The low levels of LiH₁₆¹⁸⁺ as a capped octagonal prism

Nuclei 1–8 (charge 1) are at height z = 0.36, 0.78 from the z axis, at azimuths 0°, 45°, …, 315°; nuclei 9–16 (charge 1) are at height z = −0.36, 0.78 from the z axis, at azimuths 0°, 45°, …, 315°; nucleus 17 (charge 3) is at (0,0,0.96). They are held fixed. An electron in ℝ³, at distances r₁, …, r₁₇ from them, has H = −½Δ − 1/r₁ − … − 1/r₁₆ − 3/r₁₇ in atomic units. Which levels lie below −11.52, and in what order?

Bounds are rounded outwards (lower ones down, upper ones up). Gaps come from the printed bounds, as does the estimate's percentage error, which is rounded down.

The point group C₈v makes the sites within {1–8} and {9–16} equivalent. Its 7 symmetry sectors are named here by a function that belongs to each, about the centroid, (s) being the invariant one and φ the azimuth; (x,y), (xy) and (cos 3φ) are 2-fold. The second level of (s) is called 2(s). One s orbital on each of the 17 sites spans 3×(s), 2×(x,y), 2×(xy), 2×(cos 3φ) and 2×(cos 4φ), and the 51 p orbitals span 5×(s), 7×(x,y), 6×(xy), 6×(cos 3φ), 4×(cos 4φ), 2×(sin 4φ) and 2×(sin 8φ).

Charge 3 alone has shells at −9/2, −9/8 and −1/2, and the others add −13.3 at its site. First-order perturbation theory within each shell is uncertified, and its states needn't resemble the true ones. Matched to each sector's levels by rank, it puts 1(s) near −17.76, 2(s) near −13.20, 1(x,y) near −10.66, 3(s) near −8.150, 4(s) near −6.079, 2(x,y) near −5.919 and 1(xy) near −5.604.

By Birman–Schwinger, the levels below −(4.8)²/2 are as many as the eigenvalues above 4.8 of Σ ZᵢPᵢₙ/n, where Zᵢ is site i's charge and Pᵢₙ projects on its shell n of Sturmians (hydrogen orbitals with exponent 4.8) in the inner product of −½Δ + 11.52. Past shell N, replacing 1/n by 0 can only lower that count, and by 1/(N+1) only raise it. The larger count is finite once 19/(N+1) < 4.8, from N = 3 on. Interval arithmetic gives these numbers of levels in each sector, and of states in all:
N | (s) | (x,y) | (xy) | others | states | time
2 | ≥0 | ≥0 | ≥0 | ≥0 | ≥0 | 8 ms
3 | 1–19 | 0–17 | 0–14 | 0–28 | 1–122 | 30 ms
4 | 2–5 | 1–3 | 0–2 | 0–1 | 4–17 | 50 ms
6 | 4 | 2 | 1 | 0 | 10 | 0.1 s
So exactly 10 states, not counting spin, lie below −11.52.

Moving the exponent from 4.8 until a count changes encloses each level E.
level | N=4 (0.2 s) | N=8 (0.6 s) | N=11 (5.0 s) | functions | last gap/(−E)
1(s) | [−20.8, −17.1] | [−19.57, −19.43] | [−19.533, −19.486] | 644 | 0.2%
2(s) | [−18.6, −12.9] | [−17.02, −16.71] | [−16.95, −16.82] | 644 | 0.8%
3(s) | [−15.4, −8.6] | [−13.69, −13.36] | [−13.62, −13.50] | 644 | 0.9%
4(s) | [−13.4, −8.2] | [−12.573, −12.517] | [−12.566, −12.554] | 644 | 0.1%
1(x,y) | [−17.0, −12.8] | [−16.415, −16.367] | [−16.406, −16.391] | 1080 | 0.09%
2(x,y) | [−14.2, −8.0] | [−13.016, −12.926] | [−13.002, −12.981] | 1080 | 0.2%
1(xy) | [−14.4, −8.1] | [−13.251, −13.165] | [−13.237, −13.217] | 1073 | 0.2%
Of 14 pairs of levels in different sectors, these columns order 3, 14 and 14. N = 11 proves 1(s) < 2(s) < 1(x,y) < 3(s) < 1(xy) < 2(x,y) < 4(s).

The first excitation, to 2(s), costs between 2.53 and 2.72. The first-order estimate wrongly puts 2(x,y) below 1(xy), 4(s) below 1(xy) and 4(s) below 2(x,y). The estimate −5.604 for 1(xy) is at least 57% too high.

With all lengths times 0.5, N = 11 gives 1(s) in [−34.802, −34.785], 2(s) in [−26.214, −26.174], 1(x,y) in [−26.139, −26.128], 3(s) in [−18.0943, −18.0903], 1(xy) in [−17.783, −17.771], 2(x,y) in [−17.516, −17.504] and 4(s) in [−17.728, −17.687]. So on the way 2(x,y) crosses 4(s).